The saturation field of the Kondo–Hubbard model on the strained honeycomb lattice

Spin-½ electrons move on an infinite two-dimensional lattice with sites A and B in each cell. Each site i also has a localized spin ½, labelled i′. Each cell's bonds, with the far end's cell offset in brackets, are of two types:
  α (zigzag chains): B–A(1,0), B–A(0,1), with t = 1
  β (between chains): A–B, with t = 0.7
Each site has three bonds.

  H = −Σ_bonds t T_ij + Σ_sites [U d_i + J_K S_i·S_i′],

with T_ij = Σ_σ (c†_iσ c_jσ + h.c.), n_i = n_i↑ + n_i↓, d_i = n_i↑ n_i↓ and S_i the spin at i. Here U = 1 and J_K = 3. There is n = 1 electron per site. A field adds −ω times the total Sᶻ. What is the least ω = ω_c at which the state with all spins up is a ground state?

Bounds are rounded outwards (lower ones down, upper ones up), and Lanczos's values of Δ up. Percentages come from the printed bounds.

A lower bound on ω_c. The polarized state cannot hop, and is an eigenstate of H with energy 0.75 per site. If one flipped spin changes H by Δ, a dilute gas of them wins for ω < −Δ. Apply 3 S⁻_A − S⁻_A′ − 3 S⁻_B + S⁻_B′, summed over the cells R with phase exp(ik·R) at k = (0, 0). Lanczos's recursion from this state has the diagonal elements −2.4, 507/2890, ≈−1.0687, ≈0.0055371, ≈−0.94485 and squared couplings 10.404, ≈5.9532, ≈9.7794, ≈5.6272. Numbers marked ≈ are rounded from exact fractions, which the later steps use. Two vectors give Δ ≤ −4.5853, and further ones −5.1196, −5.4760 and −5.6147.
A larger basis has every configuration, up to translation, that H reaches in a few steps from a flip within one site. With 130 of them, the lowest Δ is about −5.776 at k = (0, 0), −5.427 at (0, π/2), −4.589 at (0, π), −4.498 at (2π/3, −2π/3), −5.299 at (2π/3, 2π/3), −4.926 at (π, π/2) and −4.933 at (π, π). At k = (0, 0) the proved bounds are:
steps | configurations | ω_c is at least
1 | 10 | 4.6302
2 | 22 | 5.1534
3 | 40 | 5.4958
4 | 64 | 5.6339
6 | 130 | 5.7761
9 | 274 | 5.8504
12 | 472 | 5.8756
The flip can also fall apart. A hole at k = (0, 0) changes H by at most −3.4500, and a distant down electron at k = (0, 0) by at most −2.4500, so ω_c ≥ 5.9, which is better.

An upper bound. Spread the terms of one cell of H − ωSᶻ − μ Σ n_i over equivalent places in a cluster operator h, or in several (I, II, …). The whole is then a positive sum of symmetric copies of these, so if all spins up is lowest in each, it is an exact ground state. The table has the least ω for which this was proved, with each type of term's total shared equally and with the shares optimized. In equal sharing, each of several clusters counts once for every symmetric copy that it has per cell. All sites are equivalent. Sites are named by position, so B10 is site B of cell (1,0).
row | sites | bonds | equal weights | optimized | excess over 5.9 | seconds
(a) | B00 A01; A00 B00 | 1α; 1β | 7.237 | 6.666 | 13% | 0.2
(b) | A00 B00 A01 | 1α 1β | 7.523 | 6.447 | 9.3% | 0.1
(c) | A00 B00 A01 A10 | 2α 1β | 7.337 | 6.329 | 7.3% | 0.5

Row (a), with sites numbered from 1 as listed, has bonds α 12 in I and β 12 in II. At ω = 6.67 and μ = 0.173, take
  h on I = −2 T_12 + 3.934(S_1·S_1′ + S_2·S_2′)/2 + 1.556(d_1 + d_2)/2 − 0.262(n_1 + n_2)/2 − 9.551(Sᶻ_1 + Sᶻ_2)/2 − 8.747(Sᶻ_1′ + Sᶻ_2′)/2.
  h on II = −0.7 T_12 + 2.066(S_1·S_1′ + S_2·S_2′)/2 + 0.444(d_1 + d_2)/2 − 0.084(n_1 + n_2)/2 − 3.789(Sᶻ_1 + Sᶻ_2)/2 − 4.593(Sᶻ_1′ + Sᶻ_2′)/2.
All spins up has −8.4275 and −3.7585. With Sᶻ lower by ½, 1, 3/2, … the lowest levels exceed that by about 0.03, 0.003, 3.02, 3.81, 7.28, 8.78, 13.55, 18.30 on I; 0.03, 0.002, 1.16, 1.76, 3.56, 4.53, 6.52, 8.38 on II. So ω_c ≤ 6.67. The table's 6.666 has a separate certificate, not shown, with less rounded coefficients.

Row (b) has bonds α 23, β 12. At ω = 6.45 and μ = 0.464, take
  h = −2 T_23 − 0.7 T_12 + 2.16 S_1·S_1′ + 1.871 S_2·S_2′ + 1.969 S_3·S_3′ − 0.618 d_1 + 1.717 d_2 + 0.901 d_3 + 0.333 n_1 − 0.835 n_2 − 0.426 n_3 − 2.575 Sᶻ_1 − 5.713 Sᶻ_2 − 4.612 Sᶻ_3 − 4.644 Sᶻ_1′ − 4.022 Sᶻ_2′ − 4.234 Sᶻ_3′.
All spins up has −12.328. The levels exceed that by about 0.05, 0.003, 0.69, 1.40, 4.17, 4.85, 8.37, 9.81, 13.69, 15.94, 21.26, 25.80. So ω_c ≤ 6.45. The table's 6.447 has a separate certificate.

Row (c) has bonds α 23 24, β 12. At ω = 6.33 and μ = 0.346, take
  h = −2(T_23 + T_24)/2 − 0.7 T_12 + 1.574 S_1·S_1′ + 1.319 S_2·S_2′ + 3.107(S_3·S_3′ + S_4·S_4′)/2 − 0.032 d_1 + 1.689 d_2 + 0.343(d_3 + d_4)/2 + 0.093 n_1 − 0.768 n_2 − 0.017(n_3 + n_4)/2 − 2.148 Sᶻ_1 − 5.228 Sᶻ_2 − 5.284(Sᶻ_3 + Sᶻ_4)/2 − 3.322 Sᶻ_1′ − 2.784 Sᶻ_2′ − 6.554(Sᶻ_3′ + Sᶻ_4′)/2.
All spins up has −11.852. The levels exceed that by about 0.02, 0.0007, 0.59, 1.09, 1.85, 2.39, 4.14, 4.65, 7.30, 8.81, 11.41, 13.18, 15.85, 17.61, 21.80, 25.32. So ω_c ≤ 6.33. The table's 6.329 has a separate certificate.

Row (c) is best, and equal weights reach only 7.237. Result: 5.9 ≤ ω_c ≤ 6.329. So no larger complex can lie more than 0.429 per flip below the best of the trial states. The upper bound comes from the separate certificate for row (c).